Density-matrix bounds for NClO as the Cl–O bond stretches, (8e, 7o)

The model geometry is Cs, with these bond lengths in Å: N–Cl 1.46; Cl–O 1.49. Angle: O–Cl–N 125°. From there Cl–O is set to r = 1.3, 1.49, 1.8, 2.2, 2.5, 3 and 3.7 Å, the pieces moving rigidly. At each point H is the Coulomb Hamiltonian of 8 electrons in the 7 natural orbitals of a ¹A′ CASSCF/def2-SVP solution, with 12 inner orbitals (11 a′, 1 a″) kept full. This finite model is defined by its integrals in double precision, and its lower bounds say nothing about the continuum.

Orbitals at 1.49 Å (Cs labels; main atomic weights):
1 (a″): π(N–Cl, Cl–O); Cl 3p 71%, O 2p 20%
2 (a′): σ(N–Cl); N 2p 49%, Cl 3p 34%
3 (a′): nonbonding; N 2p 62%, O 2p 29%
4 (a″): mixed π; O 2p 56%, N 2p 37%
5 (a″): π*(N–Cl, Cl–O); N 2p 53%, Cl 3p 24%
6 (a′): σ*(Cl–O); Cl 3p 30%, O 2p 24%, N 2p 22%, non-valence 10%
7 (a′): σ*(N–Cl); Cl 3p 40%, N 2p 31%

E(r) is H's lowest singlet eigenvalue, in millihartree (mEh) from −588.201 hartree. The correlation energy will mean its depth below the restricted Hartree–Fock solution of H that is reached from Φ, the closed-shell determinant of these orbitals with most weight in that state. How do the lower bounds hold up along this path, and do MP2 or coupled cluster fall below them?

Energy bounds are rounded outwards (lower ones down, upper ones up), and MP2, CCSD and CCSD(T) energies towards E. The bounds' gaps, and the percentages that follow, come from the printed numbers.

⟨H⟩ is linear in the one- and two-electron density matrices (the moments), so its minimum under conditions that every state obeys is a lower bound, here certified in interval arithmetic. The minimizing moments are called the optimum. With annihilators a, occupations n = a†a and their total N, ⟨B†B⟩ ≥ 0 for any linear combination B of monomials aa (D), a†a† (Q) or a†a (G). For aaa (T1) or a†aa (T2), the three-electron terms cancel in ⟨B†B + BB†⟩ ≥ 0. The moments are spin-invariant, and obey the sum rules ⟨X(N − 8)⟩ = ⟨XS_z⟩ = 0 for X = 1 or a†a.

Full CI gives the trial state Ψ (¹A′), which is numerically exact, so the gaps below are the lower bounds' own slack.
r | natural occupations | weight of Φ | correlation energy | E ≤
1.3 Å | 2.00 1.97 1.96 1.91 0.10 0.04 0.03 | 0.92 | 117 | −106.975
1.49 Å | 1.99 1.97 1.94 1.86 0.15 0.06 0.03 | 0.89 | 136 | −153.040
1.8 Å | 1.99 1.97 1.81 1.60 0.42 0.19 0.03 | 0.72 | 174 | −146.67
2.2 Å | 1.99 1.98 1.43 1.19 0.81 0.57 0.02 | 0.40 | 202 | −158.19
2.5 Å | 1.99 1.98 1.24 1.08 0.92 0.76 0.02 | 0.28 | 242 | −167.330
3 Å | 1.99 1.98 1.10 1.03 0.98 0.90 0.02 | 0.21 | 236 | −171.736
3.7 Å | 1.99 1.98 1.02 1.01 1.00 0.98 0.02 | 0.11 | 235 | −172.115

Lower bounds, with each gap as a share of the correlation energy:
r | DQ | DQG | DQG+T1 | DQG+T1+T2
1.3 Å | −753 (552%) | −113.59 (5.7%) | −111.06 (3.5%) | −107.535 (0.48%)
1.49 Å | −936 (576%) | −164.18 (8.2%) | −159.03 (4.4%) | −153.948 (0.67%)
1.8 Å | −1154 (579%) | −164.60 (10%) | −156.28 (5.5%) | −149.42 (1.6%)
2.2 Å | −1329 (580%) | −170.89 (6.3%) | −163.99 (2.9%) | −160.26 (1.0%)
2.5 Å | −1388 (504%) | −176.27 (3.7%) | −170.26 (1.2%) | −168.263 (0.39%)
3 Å | −1428 (532%) | −177.79 (2.6%) | −173.118 (0.59%) | −171.989 (0.11%)
3.7 Å | −1455 (546%) | −177.28 (2.2%) | −173.090 (0.41%) | −172.263 (0.063%)
mean seconds | 0.1 | 0.2 | 0.4 | 2.7

Next is the DQG optimum, uncertified. An eigenvalue is the least value of a condition's mean square over B with coefficients of norm 1 (– if above −10⁻⁵).
r | DQG gap | largest difference from Ψ's occupations | T1 eigenvalue | T2 eigenvalue | gap closed by T1
1.3 Å | 6.615 | 0.014 | −0.0055 | −0.0082 | 38%
1.49 Å | 11.14 | 0.022 | −0.011 | −0.016 | 46%
1.8 Å | 17.93 | 0.027 | −0.030 | −0.048 | 46%
2.2 Å | 12.70 | 0.043 | −0.041 | −0.066 | 54%
2.5 Å | 8.94 | 0.057 | −0.053 | −0.085 | 67%
3 Å | 6.054 | 0.040 | −0.051 | −0.093 | 77%
3.7 Å | 5.165 | 0.015 | −0.037 | −0.062 | 81%

At 1.49 Å, Ψ has the leading weights |2222000⟩ 0.887, |2220200⟩ 0.044, |2211110⟩ 0.028 (digits are occupations of that point's natural orbitals, in order). The DQG optimum violates T2, for example on orbitals 3 [nonbonding], 4 [mixed π] and 6 [σ*(Cl–O)]. Take B₁ = a†₄↓a₄↑a₃↑ and B₂ = a†₆↓a₆↑a₃↑ (braces are anticommutators).
rounded mean of | Ψ | DQG
{B₁†, B₁} = n₃↑n₄↑(1−n₄↓) + (1−n₃↑)(1−n₄↑)n₄↓ = n₄↓ + n₃↑n₄↑ − n₃↑n₄↓ − n₄↑n₄↓ | 0.0134 | 0.0065
{B₂†, B₂} = n₃↑n₆↑(1−n₆↓) + (1−n₃↑)(1−n₆↑)n₆↓ | 0.0020 | 0.0009
{B₁†, B₂} = [n₃↑ + (1−n₃↑)]a†₄↑a†₆↓a₆↑a₄↓ = a†₄↑a†₆↓a₆↑a₄↓ | 0.0037 | 0.0075
In the last column the cross term's size exceeds the Cauchy–Schwarz limit √(0.0065×0.0009) = 0.0024. For B = B₁ − B₂, ⟨B†B + BB†⟩ = 0.0065 + 0.0009 − 2×0.0075 = −0.0076, against 0.0080 in Ψ. Alone, this 2×2 block gives E ≥ −163.96, closing 2.0% of the gap.

That optimum also violates T1, for example on orbitals 3 [nonbonding], 4 [mixed π] and 6 [σ*(Cl–O)]. Take B₁ = a₆↓a₄↑a₃↑ and B₂ = a₆↑a₄↓a₃↑.
rounded mean of | Ψ | DQG
{B₁†, B₁} = n₃↑n₄↑n₆↓ + (1−n₃↑)(1−n₄↑)(1−n₆↓) = 1 − n₃↑ − n₄↑ − n₆↓ + n₃↑n₄↑ + n₃↑n₆↓ + n₄↑n₆↓ | 0.0138 | 0.0098
{B₂†, B₂} = n₃↑n₄↓n₆↑ + (1−n₃↑)(1−n₄↓)(1−n₆↑) | 0.0022 | 0.0006
{B₁†, B₂} = [n₃↑ + (1−n₃↑)]a†₄↑a†₆↓a₆↑a₄↓ = a†₄↑a†₆↓a₆↑a₄↓ | 0.0037 | 0.0075
In the last column the cross term's size exceeds the Cauchy–Schwarz limit √(0.0098×0.0006) = 0.0024. For B = B₁ − B₂, ⟨B†B + BB†⟩ = 0.0098 + 0.0006 − 2×0.0075 = −0.0046, against 0.0086 in Ψ. Alone, this 2×2 block gives E ≥ −164.05, closing 1.2% of the gap.

At 1.8 Å, where the DQG gap is largest in mEh, Ψ has the leading weights |2222000⟩ 0.719, |2220200⟩ 0.140, |2211110⟩ 0.052. The DQG optimum violates T1, for example on orbitals 3 [nonbonding], 4 [nonbonding π], 5 [π*(N–Cl, Cl–O)] and 6 [σ*(Cl–O)]. Take B₁ = a₅↓a₅↑a₃↑ and B₂ = a₆↑a₅↑a₄↓.
rounded mean of | Ψ | DQG
{B₁†, B₁} = n₃↑n₅↑n₅↓ + (1−n₃↑)(1−n₅↑)(1−n₅↓) = 1 − n₃↑ − n₅↑ − n₅↓ + n₃↑n₅↑ + n₃↑n₅↓ + n₅↑n₅↓ | 0.183 | 0.199
{B₂†, B₂} = n₄↓n₅↑n₆↑ + (1−n₄↓)(1−n₅↑)(1−n₆↑) | 0.006 | −0.003
{B₁†, B₂} = [n₅↑ + (1−n₅↑)]a†₃↑a†₅↓a₆↑a₄↓ = a†₃↑a†₅↓a₆↑a₄↓ | −0.021 | −0.046
The last column's −0.003 for B₂ is already impossible, and the cross term makes it worse. For B = B₁ + 3B₂, ⟨B†B + BB†⟩ = 0.199 − 9×0.003 − 6×0.046 = −0.104, against 0.111 in Ψ. Alone, this 2×2 block gives E ≥ −163.95, closing 3.6% of the gap.

That optimum also violates T2, for example on orbitals 3 [nonbonding], 4 [nonbonding π], 5 [π*(N–Cl, Cl–O)] and 6 [σ*(Cl–O)]. Take B₁ = a†₆↓a₅↓a₅↑ and B₂ = a†₃↓a₅↓a₄↑.
rounded mean of | Ψ | DQG
{B₁†, B₁} = n₅↑n₅↓(1−n₆↓) + (1−n₅↑)(1−n₅↓)n₆↓ = n₆↓ + n₅↑n₅↓ − n₅↑n₆↓ − n₅↓n₆↓ | 0.185 | 0.198
{B₂†, B₂} = (1−n₃↓)n₄↑n₅↓ + n₃↓(1−n₄↑)(1−n₅↓) | 0.008 | −0.002
{B₁†, B₂} = [n₅↓ + (1−n₅↓)]a†₃↓a†₅↑a₆↓a₄↑ = a†₃↓a†₅↑a₆↓a₄↑ | −0.021 | −0.046
The last column's −0.002 for B₂ is already impossible, and the cross term makes it worse. For B = B₁ + 3B₂, ⟨B†B + BB†⟩ = 0.198 − 9×0.002 − 6×0.046 = −0.096, against 0.131 in Ψ. Alone, this 2×2 block gives E ≥ −164.08, closing 2.9% of the gap.

At 3.7 Å, Ψ has the leading weights |2211110⟩ 0.246, |2221100⟩ 0.155, |2201120⟩ 0.148. The DQG optimum violates T1, for example on orbitals 3 [mixed], 4 [mixed π], 5 [π on O] and 6 [in-plane π*(N–Cl, Cl–O)]. Take B₁ = a₆↑a₄↓a₄↑ and B₂ = a₅↑a₄↑a₃↓.
rounded mean of | Ψ | DQG
{B₁†, B₁} = n₄↑n₄↓n₆↑ + (1−n₄↑)(1−n₄↓)(1−n₆↑) = 1 − n₄↑ − n₄↓ − n₆↑ + n₄↑n₄↓ + n₄↑n₆↑ + n₄↓n₆↑ | 0.222 | 0.267
{B₂†, B₂} = n₃↓n₄↑n₅↑ + (1−n₃↓)(1−n₄↑)(1−n₅↑) | 0.167 | 0.056
{B₁†, B₂} = −[n₄↑ + (1−n₄↑)]a†₄↓a†₆↑a₅↑a₃↓ = −a†₄↓a†₆↑a₅↑a₃↓ | −0.191 | −0.148
In the last column the cross term's size exceeds the Cauchy–Schwarz limit √(0.267×0.056) = 0.122. For B = B₁ + 2B₂, ⟨B†B + BB†⟩ = 0.267 + 4×0.056 − 4×0.148 = −0.101, against 0.126 in Ψ. Alone, this 2×2 block gains next to nothing.

MP2, CCSD (iterated from the CISD amplitudes) and CCSD(T) are floating-point values for the same H, on the restricted Hartree–Fock solution that Φ relaxes to. A value below a lower bound is marked with the first rung that shows it. A – means that the method was not run, the reference being too poor, or did not converge. Unmarked values lie above E.
r | HOMO–LUMO gap (hartree) | MP2 | CCSD | CCSD(T)
1.3 Å | 0.57 | −100.1 | −103.6 | −105.78
1.49 Å | 0.51 | −131.3 | −145.7 | −151.53
1.8 Å | 0.46 | −36.7 | −133.5 | −161.8 < DQG+T1
2.2 Å | 0.46 | 3.1 | – | –
2.5 Å | 0.38 | 60.7 | – | –
3 Å | 0.40 | 51.3 | – | –
3.7 Å | 0.40 | 49.7 | – | –
CCSD(T) is below this H's exact energy at 1.8 Å, by at least −149.42 − (−161.8) = 12.38 mEh (7.1% of the correlation energy).

One point's lower bound and another's upper bound enclose E(1.49 Å) − E(3.7 Å), which the trial energies put at 19.075.
conditions | at least | at most | width over that
DQG | −164.18 − (−172.115) = 7.935 | −153.040 − (−177.28) = 24.24 | 85%
DQG+T1 | −159.03 − (−172.115) = 13.085 | −153.040 − (−173.090) = 20.05 | 37%
DQG+T1+T2 | −153.948 − (−172.115) = 18.167 | −153.040 − (−172.263) = 19.223 | 5.5%
DQG+T1+T2 proves that 3.7 Å is the lowest of these points in this orbital space, whereas DQG+T1 cannot rule out 3 Å. That order need not hold for the real molecule.